Two bosons and an impurity in a one-dimensional trap

Two identical bosons A of mass 2 and an atom B of mass 3 move on a continuous line, each in a harmonic trap with ħ = ω = 1. Pairs repel by gδ(x − x′), with g(AA) = 0.5 and g(AB) = 10. E is the lowest level of odd parity of the internal motion, without the centre of mass's ½.

Bounds are rounded outwards (lower ones down, upper ones up). Gaps come from the printed numbers.

In mass-scaled coordinates this is a plane oscillator, where a pair of reduced mass μ makes a δ line of strength γ = g√μ: 0.5√1 = 0.50000 for AA and 10√(6/5) = 10.954 for AB. Each ordering fills a wedge of angle φ, with cos²φ = 1 × (6/5)/2² = 3/10 (56.79°) for AAB and cos²φ = (6/5) × (6/5)/3² = 4/25 (66.42°) for ABA. Free levels are 2, 4, 4, 6, 6, 6, 8, 8, …, and hard cores on all three pairs give 1 + 180°/56.79° in AAB, so 2 ≤ E ≤ 4.170.

In the free state with (1, 0) quanta along and across AA, √π V = 0.50000 + 2 × 10.954 × 3/10 ≈ 7.072, so first order estimates 2 + 7.072/√π = 5.990, beyond even the hard-core value.

Weinstein weakens each line by letting it act on only n Hermite modes. With G their free resolvent, each negative eigenvalue of 1/γ + G(ε) is a level lifted above ε. Take ε = 2.81 and the mode x exp(−x²/2), which leaves 1.31 for the motion across. On one line G = Γ(−0.405)/2Γ(0.095) = −0.18462. Between lines whose directions differ by θ, √π G = Σⱼ C(2j, j) 4⁻ʲ cos²ʲ⁻¹θ (cos²θ − 2j sin²θ)/(2j + 2 − ε):
AA and AB, θ = 56.79°: √(3/10) × [−1/0.81 − (11/20)/1.19 − (9/32)/3.19 − (351/3200)/5.19 − 0.0391/7.19 + …], so the whole series gives G = −0.56041
AB and the other AB, θ = 180° − 66.42°: −√(4/25) × [−1/0.81 − (19/25)/1.19 − (24/125)/3.19 − (122/3125)/5.19 − 0.00735/7.19 + …], so G = 0.43829.
On AA and the normalized sum of the AB modes (whose coupling to AA gains √2), 1/γ + G = [[2.00000 − 0.18462, −0.79254], [−0.79254, 0.09129 − 0.18462 + 0.43829]], with eigenvalues −0.00087 and 2.16. Of one free level under 2.81, none can stay, so E ≥ 2.81. At 2.86, [[1.868, −0.771], [−0.771, 0.388]] lifts zero of one, too few.

Rayleigh–Ritz with polynomials in each wedge's polar coordinates gives upper bounds. Gaps are relative to the shift from 2, about 0.829.
n | trial functions | lower | upper | gap | time
1 | 4 | 2.81 | 3.04 | 28% | 70 ms
2 | 12 | 2.8269 | 2.8313 | 0.53% | 80 ms
4 | 40 | 2.82900 | 2.82953 | 0.064% | 90 ms
8 | 84 | 2.82936 | 2.82949 | 0.016% | 0.12 s
16 | 180 | 2.829450 | 2.829476 | 0.0031% | 0.23 s
32 | 288 | 2.8294693 | 2.8294753 | 0.00072% | 0.44 s
So 2.8294693 ≤ E ≤ 2.8294753. Eight modes give 2.514 without AA (whose trial ⟨V⟩ is 0.268) and 2.233 without AB (whose trial ⟨V⟩ is 0.067).

The same methods enclose the other low levels of this symmetry.
level | free | bounds (lower at n = 8) | all cores hard
second | 4 | [4.77991, 4.78026] | 3 + 180°/56.79° ≈ 6.170 in AAB
third | 4 | [5.816011, 5.816015] | 1 + 360°/66.42° ≈ 6.420 in ABA
fourth | 6 | [6.276467, 6.276469] | 1 + 360°/56.79° ≈ 7.339 in AAB
fifth | 6 | [6.74413, 6.74490] | 5 + 180°/56.79° ≈ 8.170 in AAB
sixth | 6 | [7.782710, 7.782729] | 3 + 360°/66.42° ≈ 8.420 in ABA

Scaling all couplings:
g(AA), g(AB) | lower at n = 16 | upper
0.05, 1 | 2.2683711 | 2.2683721
0.25, 5 | 2.625300 | 2.625315
1, 20 | 3.095999 | 3.096029
5, 100 | 3.791384 | 3.791398